The vertical singlet–triplet gap of succinic anhydride, by partitioning

Succinic anhydride, C₄H₄O₃, has the SMILES O=C1CCC(=O)O1, whose order numbers its heavy atoms. The conformer taken has these (x, y, z) in Å and their images under (x, y) → (−x, −y): O1 (0, 2.24, −1.30), C2 (−0.03, 1.15, −0.81), C3 (−0.11, 0.76, 0.66), O7 (0, 0, −1.59), H on C3 (0.62, 1.33, 1.23), H on C3 (−1.11, 1.04, 1.02). Ĥ is the Coulomb Hamiltonian of 38 electrons (14 more are frozen) in 20 orbitals: 5a² 4b² 6a² 7a² 5b² 6b² 8a² 7b² 9a² 8b² 9b² 10b² 10a² 11a² 12a² 13a² 11b² 14a² 12b² of Hartree–Fock (RHF) in cc-pVDZ, and the lowest of the 13 virtual combinations closest to the STO-3G space. Its rounded integrals define a finite-basis problem, not the continuum one. Energies are in mEh, with totals counted from E(RHF) = −378.445 Eh. The Fock levels are 5a −1511 (47% on O7), 4b −1433, 6a −1386, 7a −1123, 5b −977, 6b −875 (35% on O7), 8a −800 (25% on O7), 7b −717, 9a −708, 8b −685, 9b −633 (24% on O7), 10b −620, 10a −620, 11a −604 (24% on H), 12a −577 (37% on O7), 13a −521 (26% on H), 11b −485 (33% on O7), 14a −483, 12b −455 and 15a 205. Percentages are uncertified weights of orbitals on atoms (all H together) and, below, of vectors in excitations i → a of the RHF determinant (only the largest are listed). The active orbitals are then relaxed to minimize the mean energy of the two states below (CASSCF), and keep their names.

Bound G = E(triplet) − E(singlet) between the lowest states of each spin in these orbitals (labels in C₂), from growing sets of perturbatively selected configurations. Bounds are rounded outwards. Widths are taken from the printed bounds; other table entries, intermediate steps and diagnostics use unrounded values.

As an exception, the bounds on G come from the printed bounds on the two energies. The Ritz bound U is rounded up.

Each set starts from the heaviest configuration in its spin's lowest state, as found by an untimed diagonalization. The kept configurations give a Ritz bound U, with residual r. Replacing Ĥ's block among the others by anything smaller gives a lower bound, as a small Schur complement. Two choices are a flat floor q, and a scaled diagonal U + κ(D − U), with D each configuration's mean energy. The best q and κ are found from that whole block, and proved by Cholesky factorizations. For small r, the scaled bound is usually about U − e₂/κ, where e₂ = Σr²/(D − U) is the second-order correction.

The singlet (111 ¹A states) starts from RHF's occupations. Its largest second-order terms are 4.36 (11b² → 15a²), 1.91 (11a 13a → 15a²) and 1.82 (13a² → 15a²). With a residual norm of 120.79 and q = 311, the flat bound is 159.58 − √(151.42² + 120.79²) ≈ −34.2.
kept | ms | U | ‖r‖ | q | flat bound | e₂ | κ | scaled bound | state that limits κ
1 | 14 | 8.2 | 121 | 311 | −34.2 | 14.0 | 0.64 | −13.1 | 32% 12b² → 15a²
3 | 8 | 2.6 | 86.9 | 311 | −21.4 | 6.81 | 0.65 | −7.8 | 32% 12b² → 15a²
7 | 8 | −1.6 | 59.8 | 312 | −13.7 | 2.65 | 0.65 | −5.9 | 32% 12b² → 15a²
15 | 8 | −2.8 | 44.4 | 313 | −10.0 | 1.33 | 0.69 | −4.9 | 36% 11b 12b → 15a²
29 | 8 | −3.70 | 26.5 | 323 | −6.03 | 0.401 | 0.71 | −4.29 | 22% 9a 14a → 15a²
50 | 10 | −4.00 | 12.0 | 324 | −4.50 | 0.0859 | 0.74 | −4.13 | 24% 9a 14a → 15a²
With 29 kept, the scaled bound is 0.20 under the uncertified −4.090, and the flat one 1.9.

The triplet (99 ³B states) starts from 12b → 15a. Its largest second-order terms are 10.5 (11b 14a → 15a²), 3.97 (10a 11b → 15a²) and 1.54 (10b → 15a). With a residual norm of 111.00 and q = 301, the flat bound is 295.17 − √(5.83² + 111.00²) ≈ 184.0.
kept | ms | U | ‖r‖ | q | flat bound | e₂ | κ | scaled bound | state that limits κ
1 | 11 | 289.4 | 111 | 301 | 184.0 | 24.5 | 0.34 | 235.6 | 94% 11b → 15a
3 | 8 | 277.3 | 76.3 | 301 | 206.1 | 10.2 | 0.47 | 257.0 | 91% 11b → 15a
7 | 8 | 270.9 | 42.6 | 505 | 262.0 | 2.55 | 0.61 | 266.3 | 31% 14a 12b → 15a²
14 | 8 | 269.3 | 26.3 | 507 | 265.9 | 0.877 | 0.62 | 267.7 | 29% 10a 12b → 15a²
26 | 8 | 268.55 | 13.0 | 533 | 267.84 | 0.171 | 0.66 | 268.26 | 30% 8b 14a → 15a²
45 | 10 | 268.388 | 5.23 | 727 | 268.324 | 0.0247 | 0.70 | 268.349 | 35% 9a 12b → 15a²
With 26 kept, the scaled bound is 0.10 under the uncertified 268.362, and the flat one 0.52. Ignoring the signs outside the kept 26, as Gershgorin's discs do, would cut κ from 0.66 to 0.22.

Factorizations show that no other symmetry of either spin in this space falls below its bound. Row by row, with the better lower bound, G lies in [227.4, 302.5], [254.4, 285.1], [267.9, 276.8], [270.5, 274.2], [271.96, 272.84] and [272.349, 272.518]. The last is [7.4109, 7.4156] eV, with a width of 0.062% of the uncertified |G| = 272.5 mEh. In this space the singlet is lower, as row 1 is the first to show.